Uncertainty principles compared for a three-term power-law potential in three dimensions

(a) A particle in three dimensions has H = −∇² + V with V = r²/4 + 2r − 6/r (ħ²/2m = 1). E₀ is its lowest energy with angular momentum ℓ = 2. Find which inequalities for the kinetic energy T bound E₀, and how well.
(b) As in (a), with V = r²/4 + 2r − 10/r.
(c) As in (a), with V = r²/4 + 2r − 16/r.

Bounds are rounded outwards (lower ones down, upper ones up). Gaps and percentages come from the rounded numbers as printed.

(a) Writing ψ = r²Yf(r), with Y a spherical harmonic, makes f a radial function in 7 dimensions, with ∇²f = f″ + 6f′/r and weight r⁶.

The radial field r^q has divergence (q + 6)r^(q − 1), so Cauchy–Schwarz gives 4T⟨r^(2q)⟩ ≥ (q + 6)²⟨r^(q − 1)⟩². The power means ⟨r^k⟩^(1/k) grow with k.

Hardy, q = −1. T ≥ (25/4)⟨1/r²⟩, so H ≥ U = r²/4 + 2r − 6/r + 25/(4r²), and
  r²(U − 83/40) = r⁴/4 + 2r³ − 83r²/40 − 6r + 25/4 = (r − 5/4)²(r²/4 + 21r/8 + 6231/1600) + (81/400)(r − 65/72)² ≥ 0
gives E₀ ≥ 83/40 > 2.07.

Coulomb, q = 0. With s = 1/⟨1/r⟩, T ≥ 9/s², while ⟨r²⟩ ≥ s², ⟨r⟩ ≥ s and ⟨1/r⟩ = 1/s. So ⟨H⟩ ≥ F = s²/4 + 2s − 6/s + 9/s², and
  s²(F − 71/20) = s⁴/4 + 2s³ − 71s²/20 − 6s + 9 = (s − 3/2)²(s²/4 + 11s/4 + 59/16) + (9/20)(s − 5/4)² ≥ 0
gives E₀ ≥ 71/20 = 3.55.

Heisenberg, q = 1. With s = √⟨r²⟩, T ≥ 49/(4s²). But ⟨r⟩ ≤ s and ⟨1/r⟩ ≥ 1/s point the wrong way for 2r and −6/r, so the minimum of s²/4 + 2s − 6/s + 49/(4s²), about 4.832, is not shown to be a bound. Numerically it lies above E₀.

Sharing T. A share α holds off the attraction, as αT − 6⟨1/r⟩ ≥ −1/α by q = 0, and the rest uses q = 1/2, with s = ⟨r⟩ and T ≥ 169/(16s²). The best share is near 0.48. For α = 1/2 the rest is at least F = s²/4 + 2s + 169/(32s²), and
  s²(F − 47/8) = s⁴/4 + 2s³ − 47s²/8 + 169/32 = (s − 3/2)²(s²/4 + 11s/4 + 1/80) + (9/5)(s − 41/24)² ≥ 0
gives E₀ ≥ −2 + 47/8 = 31/8 > 3.87.

Upper bound. The mean energy of any trial state is at least E₀. The state f = e^(−a²r²/2) has ⟨rⁿ⁺²⟩/⟨rⁿ⟩ = (n + 7)/(2a²) and ⟨r⟩ = 16/(5√π·a), and kinetic energy 7a²/2. So ⟨H⟩ = 7a²/2 + 7/(8a²) + 32/(5√π·a) − 32a/(5√π), which has a minimum near a = 1.11, and a = 7/6 gives E₀ ≤ 343/72 + 9/14 + 192/(35√π) − 112/(15√π) < 4.29.

So 3.87 ≤ E₀ ≤ 4.29, a gap of 9.5% of the kinetic energy (4.40). Numerically (uncertified) E₀ ≈ 4.188. On the same scale the lower bounds 2.07, 3.55 and 3.87 miss it by 48%, 15% and 7.2%, and the upper by 2.3%.

(b) Hardy, q = −1. T ≥ (25/4)⟨1/r²⟩, so H ≥ U = r²/4 + 2r − 10/r + 25/(4r²), and
  r²(U + 3/2) = r⁴/4 + 2r³ + 3r²/2 − 10r + 25/4 = (r − 1)²(r²/4 + 5r/2 + 25/4) ≥ 0
gives E₀ ≥ −3/2 = −1.5.

Coulomb, q = 0. With s = 1/⟨1/r⟩, T ≥ 9/s², while ⟨r²⟩ ≥ s², ⟨r⟩ ≥ s and ⟨1/r⟩ = 1/s. So ⟨H⟩ ≥ F = s²/4 + 2s − 10/s + 9/s², and
  s²(F − 5/8) = s⁴/4 + 2s³ − 5s²/8 − 10s + 9 = (s − 4/3)²(s²/4 + 8s/3 + 307/504) + (1369/252)(s − 134/111)² ≥ 0
gives E₀ ≥ 5/8 > 0.62.

Heisenberg, q = 1. With s = √⟨r²⟩, T ≥ 49/(4s²). But ⟨r⟩ ≤ s and ⟨1/r⟩ ≥ 1/s point the wrong way for 2r and −10/r, so the minimum of s²/4 + 2s − 10/s + 49/(4s²), about 2.340, is not shown to be a bound. Numerically it lies above E₀.

Sharing T. A share α holds off the attraction, as αT − 10⟨1/r⟩ ≥ −25/(9α) by q = 0, and the rest uses q = 1/2, with s = ⟨r⟩ and T ≥ 169/(16s²). The best share is near 0.69. For α = 2/3 the rest is at least F = s²/4 + 2s + 169/(48s²), and
  s²(F − 76/15) = s⁴/4 + 2s³ − 76s²/15 + 169/48 = s(s − 4/3)²(s/4 + 8/3) + (8/5)(s − 40/27)² + 107/11664 ≥ 0
gives E₀ ≥ −25/6 + 76/15 = 9/10 = 0.9.

Upper bound. Take f = φ = r^(3/4) e^(−3r), so that f′/φ = 3/(4r) − 3. Averaging over the normalized φ², ⟨rⁿ⁺¹⟩/⟨rⁿ⟩ = (2n + 17)/12, so ⟨1/r²⟩ = 48/65, ⟨1/r⟩ = 4/5, ⟨r⟩ = 17/12 and ⟨r²⟩ = 323/144. Then
  kinetic = ⟨9 − 9/(2r) + 9/(16r²)⟩ = 9 − 18/5 + 27/65 = 378/65
  potential = ⟨r²/4 + 2r − 10/r⟩ = 323/576 + 17/6 − 8 = −2653/576
and E₀ ≤ 378/65 − 2653/576 = 45283/37440 < 1.21.

So 0.90 ≤ E₀ ≤ 1.21, a gap of 5.2% of the kinetic energy (5.98). Numerically (uncertified) E₀ ≈ 1.191. On the same scale the lower bounds −1.50, 0.62 and 0.90 miss it by 45%, 9.5% and 4.9%, and the upper by 0.32%.

(c) Hardy, q = −1. T ≥ (25/4)⟨1/r²⟩, so H ≥ U = r²/4 + 2r − 16/r + 25/(4r²), and
  r²(U + 43/5) = r⁴/4 + 2r³ + 43r²/5 − 16r + 25/4 = (1/4)(r² + 4r − 17/5)² + (63/10)(r − 46/63)² + 2/1575 ≥ 0
gives E₀ ≥ −43/5 = −8.6.

Coulomb, q = 0. With s = 1/⟨1/r⟩, T ≥ 9/s², while ⟨r²⟩ ≥ s², ⟨r⟩ ≥ s and ⟨1/r⟩ = 1/s. So ⟨H⟩ ≥ F = s²/4 + 2s − 16/s + 9/s², and
  s²(F + 24/5) = s⁴/4 + 2s³ + 24s²/5 − 16s + 9 = (s − 1)²(s²/4 + 5s/2 + 31/4) + (9/5)(s − 5/6)² ≥ 0
gives E₀ ≥ −24/5 = −4.8.

Heisenberg, q = 1. With s = √⟨r²⟩, T ≥ 49/(4s²). But ⟨r⟩ ≤ s and ⟨1/r⟩ ≥ 1/s point the wrong way for 2r and −16/r, so the minimum of s²/4 + 2s − 16/s + 49/(4s²), about −2.073, is not shown to be a bound. Numerically it lies above E₀.

Sharing T. A share α holds off the attraction, as αT − 16⟨1/r⟩ ≥ −64/(9α) by q = 0, and the rest uses q = 1/2, with s = ⟨r⟩ and T ≥ 169/(16s²). The best share is near 0.86. For α = 7/8 the rest is at least F = s²/4 + 2s + 169/(128s²), and
  s²(F − 7/2) = s⁴/4 + 2s³ − 7s²/2 + 169/128 = (s − 1)²(s²/4 + 5s/2 + 5/4) + 9/128 ≥ 0
gives E₀ ≥ −512/63 + 7/2 = −583/126 > −4.627.

Upper bound. Take f = φ = r^(1/3) e^(−7r/2), so that f′/φ = 1/(3r) − 7/2. Averaging over the normalized φ², ⟨rⁿ⁺¹⟩/⟨rⁿ⟩ = (3n + 23)/21, so ⟨1/r²⟩ = 441/340, ⟨1/r⟩ = 21/20, ⟨r⟩ = 23/21 and ⟨r²⟩ = 598/441. Then
  kinetic = ⟨49/4 − 7/(3r) + 1/(9r²)⟩ = 49/4 − 49/20 + 49/340 = 3381/340
  potential = ⟨r²/4 + 2r − 16/r⟩ = 299/882 + 46/21 − 84/5 = −62933/4410
and E₀ ≤ 3381/340 − 62933/4410 < −4.326.

So −4.627 ≤ E₀ ≤ −4.326, a gap of 3.1% of the kinetic energy (9.76). Numerically (uncertified) E₀ ≈ −4.3351. On the same scale the lower bounds −8.600, −4.800 and −4.627 miss it by 44%, 4.8% and 3.0%, and the upper by 0.093%.